Josephson array at offset charge 1/2 on the kagome lattice: moment bootstrap

On the infinite kagome lattice (corner-sharing triangles), each site has a phase θ and an integer charge n = −i∂/∂θ. A site has 4 neighbours. With ν = n − 1/2 and θ_ij = θ_i − θ_j,
H = ½ Σ ν_i² − ½ Σ_⟨ij⟩ cos θ_ij.
Bound the ground-state energy per site, e.

Bounds and proved ranges are rounded outwards (lower ends down, upper ends up). Gaps come from the rounded bounds.

A first lower bound is an uncertainty relation. Let C + iS = ½ Σ_j exp i(θ − θ_j) around a site, so that C² + S² ≤ 4. For A = ν − i(0.4)S, A†A ≥ 0 reads ν² ≥ 0.4C − 0.16S². A site's energy is at least ½ν² − ½C ≥ 0.08C² − 0.3C − 0.32, so e ≥ −0.60125. Using instead ν² ≥ 1/4 and C ≤ 2 gives −7/8.

Trial states give the upper bounds −0.340 from a mean-field product with ⟨n⟩ = 0.50 and |⟨exp iθ⟩| = 0.77; −0.352 from a product of clusters of 3 sites.

The bootstrap works with the moments of a large periodic lattice's ground state, which stays a ground state when averaged over the space group, complex conjugation, the global phase and (θ, ν) → (−θ, −ν). Let 1 be a neighbour of site 0, with a prime for another such neighbour, and average over the choices. Products are Weyl-ordered. Then
e = ½⟨ν²⟩ − ⟨cos(θ₀ − θ₁)⟩.
Minimizing this under constraints that the ground state obeys gives a lower bound. For any operators O, the matrix ⟨O†O′⟩ is positive (positivity), and ⟨[H, O]⟩ = 0 (stationarity). As no O can lower the energy, the matrix G(O, O′) = ½⟨O†[H, O′] + O′†[H, O]⟩ is positive too (stability). For example,
⟨[H, ν₀ exp i(θ₀ − θ₁)]⟩ = −1/4 − ¾⟨cos(θ₁ − θ₁′)⟩ − ⟨ν₀ν₁ cos(θ₀ − θ₁)⟩ + ⟨ν₀² cos(θ₀ − θ₁)⟩ + ¼⟨cos(2θ₀ − 2θ₁)⟩ + ¾⟨cos(2θ₀ − θ₁ − θ₁′)⟩ = 0
G(ν, ν) = ⟨cos(θ₀ − θ₁)⟩
G(exp(iθ), exp(iθ)) = 1/2
G(ν exp(iθ), ν exp(iθ)) = 1/8 + (3/2)⟨ν²⟩ + ⟨cos(θ₀ − θ₁)⟩
G(exp(iθ), ν exp(iθ)) = 1/4 + ⟨ν²⟩

The first rung is positivity for the operators 1, ν₀, and ν_j and exp ±iθ_0j for the 4 neighbours j of site 0. Later rungs add stationarity and stability, which grow with the moments in use, and these groups of operators (not counting any that the first rung has):
phases (27 operators): exp iθ within three steps
far (28 operators): ν and exp iθ_ij on bonds with an end within one step
two-step (28 operators): exp iθ_ik for two-step paths ijk that contain site 0
doubles (44 operators): exp 2iθ_ij on bonds at site 0, and exp ±i(θ_ji + θ_jk) for paths ijk that contain site 0
kicks (26 operators): exp iθ_i times 1, ν_i, ν_j or exp iθ_ij on the same bonds
currents (16 operators): ν_i exp ±iθ_ij there
integers: ⟨O†N(N − 1)O′⟩ is positive for phase factors O, as N = n₀ or n₀ + n_j is a whole number
Each dual certificate is checked in interval arithmetic. Its residual is controlled by a priori bounds from ⟨ν²⟩ ≤ 2.3, which holds because e is at most the energy of n = 0.

Each row keeps the earlier constraints. Where there was a choice, the first column shows the gap that each candidate would leave, and the best was taken. Gaps to −0.352 are relative to the best trial state's gain over the state n = 0, which is 1/8 + 0.352 = 0.477.
gap if added | added | moments | largest matrix | e ≥ | gap | seconds (other candidates excluded)
– | first rung | 11 | 14 | −0.497 | 30% | 0.01
phases 30%, far 26%, two-step 25%, doubles 19%, kicks 19%, currents 19%, integers 30%, stationarity 30%, stability 30% | kicks | 33 | 26 | −0.442 | 19% | 0.03
phases 16%, far 16%, two-step 17%, doubles 19%, currents 19%, integers 19%, stationarity 19%, stability 18% | far | 66 | 42 | −0.427 | 16% | 0.06
phases 16%, two-step 16%, doubles 15%, currents 15%, integers 16%, stationarity 16%, stability 16% | currents | 87 | 58 | −0.423 | 15% | 0.07
phases 15%, two-step 14%, doubles 12%, integers 14%, stationarity 13%, stability 13% | doubles | 224 | 102 | −0.410 | 12% | 0.3
phases 12%, two-step 12%, integers 12%, stationarity 12%, stability 11% | stability | 523 | 102 | −0.406 | 11% | 1
phases 11%, two-step 11%, integers 11%, stationarity 11% | stationarity | 523 | 102 | −0.404 | 11% | 1
phases 11%, two-step 11%, integers 11% | two-step | 630 | 126 | −0.404 | 11% | 2
phases 11%, integers 11% | phases | 767 | 126 | −0.404 | 11% | 2
– | integers | 834 | 126 | −0.404 | 11% | 3
The last rung has 79 stationarity equations. Its gap is 12% without currents, 12% without doubles, 12% without far, 12% without stability and still 11% without any one of stationarity, two-step, kicks, phases or integers.

Some optimal moments of the first and last rungs follow. They are uncertified, and quantities at an optimum use their unrounded values. Extremizing a moment on the last rung, with the energy held below the best trial state's, proves a range for it. A dash marks a first-rung moment that isn't in e.
moment | first rung | last rung | proved range
⟨ν²⟩ | 0.38 | 0.52 | 0.44 to 0.63
⟨cos(θ₀ − θ₁)⟩ | 0.69 | 0.66 | 0.57 to 0.69
⟨ν₀ν₁⟩ | – | −0.09 | −0.14 to −0.00002
⟨cos(2θ₀ − 2θ₁)⟩ | – | 0.20 | 0.10 to 0.24
At the last optimum, G(exp(iθ), ν exp(iθ))² ≤ G(exp(iθ), exp(iθ)) G(ν exp(iθ), ν exp(iθ)) reads 0.770² ≤ 0.500 × 1.57. In all, −0.404 ≤ e ≤ −0.352. Fitted to the last rung's moments, the operator A ≈ ν₀ − 0.42i Σ_j sin θ_0j + 0.069i Σ_j sin 2θ_0j has ⟨A†A⟩ = 0.020 before rounding, against 0.52 for its first term alone, so its square is a nearly tight constraint.

With kicks, far, currents, doubles and stability added, at other Josephson couplings:
factor | e ≥ | trial state's e | ⟨ν²⟩
1/4 | −0.024 | 0.042 | 0.01 to 0.35
1/2 | −0.115 | −0.072 | 0.07 to 0.46
2 | −1.124 | −1.075 | 0.63 to 0.91
4 | −2.73 | −2.61 | 1.01 to 1.29